Adsorbed layer on the rectangular lattice, with a hard core, V₅, V₆ and V₇

The infinite rectangular lattice consists of the integer points (x, y), with metric R² = x² + 2y². Each site has an occupation n = 0 or 1, and H = Σ V nᵢnⱼ, counting each pair once, with couplings labelled by symmetry class. No two particles may form a pair of class 1, 2, 3 or 4. The particles model adatoms on the hollow sites of an fcc(110) face, ignoring any lower symmetry of the substrate.

class | R² | example | pairs per site
1 | 1 | (0,0) to (1,0) | 1
2 | 2 | (0,0) to (0,1) | 1
3 | 3 | (0,0) to (1,1) | 2
4 | 4 | (0,0) to (2,0) | 1
5 | 6 | (0,0) to (2,1) | 2
6 | 8 | (0,0) to (0,2) | 1
7 | 9 | (0,0) to (1,2) | 2

Bound the least energy per site E₀ at each coverage θ from 0 to close packing, for (V₅, V₆, V₇) = (20, −9, −11), (12, −11, 8), (5, 5, 3), (3, 1, 1) and (12, 5, 8).

With spatial averages θ = ⟨n⟩ and P = ⟨nᵢnⱼ⟩, the energy per site is E = 2V₅P₅ + V₆P₆ + 2V₇P₇. An inequality that holds in every state of a small cluster can be averaged over all the cluster's symmetry images. That makes it a linear constraint on these moments in any configuration, periodic or not. Below, a, b, c, … are the values on a cluster's sites, in order, and brackets give the classes of their pairs. Coexisting domains of two structures attain the chord between their points (θ, E). Kanamori's method proves a chord to be E₀ by writing E minus the chord as a sum of nonnegative terms.

For (20, −9, −11), E = 40P₅ − 9P₆ − 22P₇. A search of periodic cells suggests these structures, with moments (θ, P₅, P₆, P₇):
I: the empty lattice; (0, 0, 0, 0); E = 0
II: particles only where 2x − y ≡ 0 mod 6 (6-site cell); (1/6, 0, 0, 1/12); E = −11/6
III: particles only where 2x − y ≡ 0 mod 5 (5-site cell); (1/5, 1/10, 0, 1/10); E = 9/5
IV: particles only where x + 2y ≡ 0 mod 4 (4-site cell); (1/4, 1/4, 1/4, 0); E = 31/4

On the 4-site cluster a (−1,0), b (0,0), c (1,0), d (0,2) [ab, ac, bc excluded; bd in class 6; ad, cd in 7], the integer N = a+b+c−d has ⟨N⟩ = 2θ and ⟨N²⟩ = 4θ − 2P₆ − 4P₇, so N(N−1) ≥ 0 gives L₁ = θ − P₆ − 2P₇ ≥ 0.
Chord I–II is exact, as E + 11θ = 11L₁ + 40P₅ + 2P₆ ≥ 0.
On the 6-site cluster a (0,0), b (1,0), c (2,0), d (0,1), e (1,1), f (2,1) [ab, ac, ad, ae, bc, bd, be, bf, ce, cf, de, df, ef excluded; af, cd in 5], N = a+b+c+d+e+f has ⟨N⟩ = 6θ and ⟨N²⟩ = 6θ + 4P₅, so (N−1)(N−2) ≥ 0 gives L₂ = 1 − 6θ + 2P₅ ≥ 0.
Chord II–III is exact, as E − (109θ − 20) = 11L₁ + 20L₂ + 2P₆ ≥ 0.
On (0,0), (2,1), (0,2) [ab, bc in 5; ac in 6], (a−b+c)(a−b+c−1) ≥ 0 gives L₃ = θ − 2P₅ + P₆ ≥ 0.
Chord III–IV is exact, as E − (119θ − 22) = 11L₁ + 22L₂ + 2L₃ ≥ 0.
Also 1/4 − θ = (1/4)L₁ + (1/4)L₂ + (1/4)L₃ + (1/2)P₇, so IV is close-packed.

So at chemical potential μ the ground state has θ = 1/6 for −11 < μ < 109 and θ = 1/5 for 109 < μ < 119. A linear program at fixed θ also bounds E₀, starting from the range that the one-site moment leaves each term alone (Fréchet's inequalities). The table gives its bound at the θ of II, III and IV as larger clusters are admitted, and the worst gap there, relative to |E| = 31/4 of IV.

θ | 1/6 | 1/5 | 1/4 | gap
each term alone (Fréchet) | −31/6 | −31/5 | −31/4 | 200%
plus L on ≤ 3 sites | −31/6 | −31/5 | −31/4 | 200%
plus L on ≤ 4 sites | −11/6 | −11/5 | −11/4 | 135%
plus L on ≤ 6 sites | −11/6 | 9/5 | 31/4 | 0

For (12, −11, 8), E = 24P₅ − 11P₆ + 16P₇. The candidates are:
I: θ = 0, E = 0
V: particles only where 2x + 3y ≡ 0 mod 6 (6-site cell); (1/6, 0, 1/6, 0); E = −11/6
IV: θ = 1/4, E = 13/4

Chord I–V is exact, as E + 11θ = 11L₁ + 24P₅ + 38P₇ ≥ 0.
Chord V–IV is exact, as E − (61θ − 12) = 11L₁ + 12L₂ + 38P₇ ≥ 0.
So θ = 1/6 for −11 < μ < 61. At θ = 1/4 the linear program's bound, with Fréchet's inequalities always kept, drops from 13/4 to −11/4 without L₂. No other single L matters there.

For (5, 5, 3), E = 10P₅ + 5P₆ + 6P₇. The candidates are:
I: θ = 0, E = 0
VI: particles only at (0,0), with periods (2,2), (2,−2) (8-site cell); (1/8, 0, 0, 0); E = 0
II: θ = 1/6, E = 1/2
III: θ = 1/5, E = 8/5
IV: θ = 1/4, E = 15/4

Chord I–VI is exact, as E = 10P₅ + 5P₆ + 6P₇ ≥ 0.
On a (−1,0), b (0,0), c (1,0), d (2,0), e (−1,1), f (0,1), g (1,1), k (2,1), l (0,2), m (1,2), add these lines, whose means follow the arrows:
  −(b + c + e + f + g + k + l + m) → −8θ
  bk + ce + em + kl → 4P₅
  bl + cm → 2P₆
  al + bm + cl + dm → 4P₇
  ek − ad → 0, in a further class 7′, with R² = 9
Over 35 allowed states the least sum is −1, so L₄ = 1 − 8θ + 4P₅ + 2P₆ + 4P₇ ≥ 0.
Chord VI–II is exact, as E − (12θ − 3/2) = (3/2)L₄ + 4P₅ + 2P₆ ≥ 0.
On a (0,0), b (1,0), c (2,0), d (0,1), e (1,1), f (2,1), g (1,2) [ab, ac, ad, ae, bc, bd, be, bf, ce, cf, de, df, dg, ef, eg, fg excluded; af, cd in 5; bg in 6; ag, cg in 7], N = a+b+c+d+e+f+g has ⟨N⟩ = 7θ and ⟨N²⟩ = 7θ + 4P₅ + 2P₆ + 4P₇, so (N−1)(N−2) ≥ 0 gives L₅ = 1 − 7θ + 2P₅ + P₆ + 2P₇ ≥ 0.
Chord II–III is exact, as E − (33θ − 5) = 2L₂ + 3L₅ + 2P₆ ≥ 0.
Chord III–IV is exact, as E − (43θ − 7) = 4L₂ + 2L₃ + 3L₅ ≥ 0.
So θ = 1/8 for 0 < μ < 12, θ = 1/6 for 12 < μ < 33 and θ = 1/5 for 33 < μ < 43. At θ = 1/4 the linear program's bound drops from 15/4 to 13/4 without L₃. No other single L matters there.

For (3, 1, 1), E = 6P₅ + P₆ + 2P₇. The candidates are:
I: θ = 0, E = 0
VI: θ = 1/8, E = 0
II: θ = 1/6, E = 1/6
IV: θ = 1/4, E = 7/4

Chord I–VI is exact, as E = 6P₅ + P₆ + 2P₇ ≥ 0.
Chord VI–II is exact, as E − (4θ − 1/2) = (1/2)L₄ + 4P₅ ≥ 0.
Chord II–IV is exact, as E − (19θ − 3) = 2L₂ + L₅ ≥ 0.
So θ = 1/8 for 0 < μ < 4 and θ = 1/6 for 4 < μ < 19.

For (12, 5, 8), E = 24P₅ + 5P₆ + 16P₇. The candidates are:
I: θ = 0, E = 0
VI: θ = 1/8, E = 0
V: θ = 1/6, E = 5/6
IV: θ = 1/4, E = 29/4

Chord I–VI is exact, as E = 24P₅ + 5P₆ + 16P₇ ≥ 0.
Chord VI–V is exact, as E − (20θ − 5/2) = (5/2)L₄ + 14P₅ + 6P₇ ≥ 0.
Chord V–IV is exact, as E − (77θ − 12) = 7L₂ + 5L₅ + 6P₇ ≥ 0.
So θ = 1/8 for 0 < μ < 20 and θ = 1/6 for 20 < μ < 77.

The searches whose results were kept took 0.2 s, with candidate clusters and inequalities already listed.